Certifying the spin gap of a 12-site piece of the square lattice in the Hubbard model

The sites, with one orbital each, lie on a square grid:

 1   2   3
 4   5   6   7   8
 9  10      11  12

The 15 nearest-neighbour bonds are 1–2–3, 4–5–6–7–8, 9–10, 11–12, 1–4, 2–5, 3–6, 4–9, 5–10, 7–11 and 8–12. The Hamiltonian is H = −t Σ hᵢⱼ + Σ εᵢnᵢ + U Σ nᵢ↑nᵢ↓, where hᵢⱼ = Σσ (c†ᵢσ cⱼσ + h.c.) hops along a bond. Here t = 1 and U = 2, so energies are in units of t. The site energy εᵢ is −1 on site 5, and 0 elsewhere.

For 11 electrons in this finite lattice model, E(S) is the lowest energy with total spin S. Which spin lies lowest, and by how much?

Bounds are rounded outwards (lower ones down, upper ones up). Gaps and ratios come from the rounded numbers.

The one-electron levels are −3.060, −2.125, −1.414, −1.035, −0.411, −0.243, 0, 0.296, 0.944, 1.414, 2.093 and 2.542, so 11 free electrons leave an open shell, with one in the orbital at −0.243. Site by site, the frontier orbital is (0.17, −0.26, −0.52, 0.30, 0.29, 0.13, 0.26, −0.03, −0.39, −0.39, −0.03, −0.27) at −0.243. The table has the first four of the six possible spins.

S | multiplets | free electrons | E(S) ≤ (Lanczos vector)
1/2 | 339,768 | −16.33 | −12.028
3/2 | 283,140 | −15.92 | −11.956
5/2 | 94,380 | −14.59 | −11.056
7/2 | 13,728 | −12.23 | −9.537

The trial states suggest Δ = E(3/2) − E(1/2) ≈ 0.072, but a positive lower bound on Δ needs a lower bound on E(3/2) above −12.028. We minimize ⟨H⟩ over moments for which ⟨A†B⟩ is a positive semidefinite matrix, and verify the dual solution in interval arithmetic. The sector enters as ⟨A†Z⟩ = 0 for Z = Σnᵢ − 11 and the total Sᶻ − S and S⁺, which annihilate a multiplet's top state. Moments are averaged over the symmetry (8↔11). Rung 0 draws A and B from 1, cᵢσ, nᵢ, nᵢ↑nᵢ↓, cᵢ↑cᵢ↓ and the spins Sᵢ, and each later rung adds a family, all together with adjoints, spin-rotated images and i ↔ j.

rung | added | moments | seconds | E(1/2) ≥ | E(3/2) ≥ | Δ ≥ | Δ ≤
0 | – | 758 and 758 | 1.2 | −16.092 | −15.784 | −3.756 | 4.136
1 | nᵢ↓cᵢ↑ on the 12 sites | 1092 and 1092 | 1.3 | −13.035 | −12.648 | −0.620 | 1.079
2 | Sᶻᵢcⱼ↑ + S⁻ᵢcⱼ↓ on the 15 bonds | 2711 and 2711 | 17 | −12.543 | −12.299 | −0.271 | 0.587

No rung proves Δ > 0: the last leaves 0.343 between the bounds on E(3/2), which is 4.8 times the expected gap. The differences of each rung's two lower bounds, 0.387 and 0.244 from rung 1 on, are only estimates. At rung 1, a rotation-invariant mixture with only ⟨S²⟩ ≥ 15/4 has 580 moments and gives E(3/2) ≥ −13.078, a loss of 0.430. Keeping Sᶻ = 3/2 but dropping the condition on S⁺ gives −12.648, with no loss at these digits.

Some uncertified moments at rung 2, beside the symmetry-averaged trial states', are:

moment | S = 1/2, optimum | S = 1/2, trial | S = 3/2, optimum | S = 3/2, trial
⟨Sᶻ₁⟩ | 0.008 | 0.016 | 0.050 | 0.017
⟨Sᶻ₂⟩ | 0.003 | −0.030 | 0.048 | 0.035
⟨Sᶻ₃⟩ | 0.081 | 0.147 | 0.184 | 0.197
⟨Sᶻ₄⟩ | 0.012 | −0.041 | 0.084 | 0.077
⟨Sᶻ₅⟩ | 0.077 | 0.173 | 0.170 | 0.192
⟨Sᶻ₆⟩ | 0.001 | −0.016 | 0.035 | 0.017
⟨Sᶻ₇⟩ | 0.019 | −0.023 | 0.092 | 0.100
⟨Sᶻ₈⟩ | 0.092 | 0.091 | 0.243 | 0.266
⟨h₁₂⟩ | 1.061 | 1.095 | 1.076 | 1.093
⟨h₁₄⟩ | 1.195 | 1.194 | 1.111 | 1.190
⟨h₂₃⟩ | 1.018 | 0.976 | 1.033 | 1.066
⟨h₂₅⟩ | 0.683 | 0.679 | 0.615 | 0.585
⟨h₃₆⟩ | 0.968 | 1.057 | 0.935 | 0.927
⟨h₄₅⟩ | 0.498 | 0.437 | 0.602 | 0.556
⟨h₄₉⟩ | 0.995 | 1.022 | 0.930 | 0.900
⟨h₅₆⟩ | 0.776 | 0.730 | 0.830 | 0.831
electrons per orbital at −1.035 | 1.878 | 1.902 | 1.807 | 1.908
electrons per orbital at −0.411 | 1.250 | 1.231 | 1.019 | 1.004
electrons per orbital at −0.243 | 0.912 | 0.741 | 0.974 | 0.988
electrons per orbital at 0.000 | 0.794 | 1.000 | 0.956 | 1.000
electrons per orbital at 0.296 | 0.179 | 0.087 | 0.254 | 0.069

For other values of U the first rungs give these lower bounds on Δ.

U | E(1/2) ≤ | E(3/2) ≤ | difference | rung 1 | rung 2
−8 | −47.673 | −41.943 | 5.730 | 3.460 | 3.862
−2 | −22.499 | −21.210 | 1.289 | 0.642 | 0.761
1 | −13.895 | −13.768 | 0.127 | −0.090 | 0.012
4 | −9.511 | −9.327 | 0.184 | −1.373 | −0.618
8 | −6.987 | −6.762 | 0.225 | −2.056 | −0.967
16 | −5.234 | −5.093 | 0.141 | −2.372 | −1.103